Zero-energy scattering off a soft barrier

In three dimensions H = −∇² + V (ħ²/2m = 1), with V = 40 − 160r + 160r² for r < 1 and V = 0 beyond. The regular zero-energy solution with ℓ = 0 has the radial part 1 − a/r outside. Enclose a.

Bounds are rounded outwards (lower ones down, upper ones up). Gaps and percentages come from the rounded numbers as printed.

Write that part as f. Then f + Kf = 1, where K takes each rⁿ in Vf to (n + 3 − rⁿ⁺²)/((n + 2)(n + 3)). K is positive for the product (f, g) = ∫Vfg r²dr, and a = (1, (1 + K)⁻¹1). The Born terms are mₖ = (1, Kᵏ1).

m₀ = (1, 1) = 40/3 − 40 + 32 = 16/3. As K ≥ 0, a ≤ 16/3 < 5.3334.

K1 = 20/3 − 20r²/3 + 40r³/3 − 8r⁴, so m₁ = (1, K1) = 800/9 − 800/3 + 160 + 800/3 − 3520/7 + 1280/3 − 1280/9 = 640/21. Schwinger's a ≥ 2(1, g) − (g, (1 + K)g) with constant g gives a ≥ m₀²/(m₀ + m₁) = (16/3)²/(752/21) = 112/141 > 0.7943.

m₂ = (K1, K1) = 16000/27 − 16000/9 + 6400/9 + 32000/9 − 406400/63 + 35200/9 + 89600/27 − 74240/9 + 739840/99 − 33280/9 + 10240/13 = 1571840/9009. The same step on m₀ − a = (1, K(1 + K)⁻¹1) gives a ≤ m₀ − m₁²/(m₁ + m₂) = 16/3 − (640/21)²/(1846400/9009) = 9712/12117 < 0.8016.

So 0.7943 ≤ a ≤ 0.8016, a gap of 0.91% of a itself. Numerically (uncertified) a ≈ 0.79999. On the same scale the lower bound misses it by 0.71%, and the upper bounds 5.3334 and 0.8016 by 567% and 0.20%. The partial sums of the Born series Σ(−1)ᵏmₖ are 5.33, −25.1 and 149, and it diverges, since its terms have begun to grow.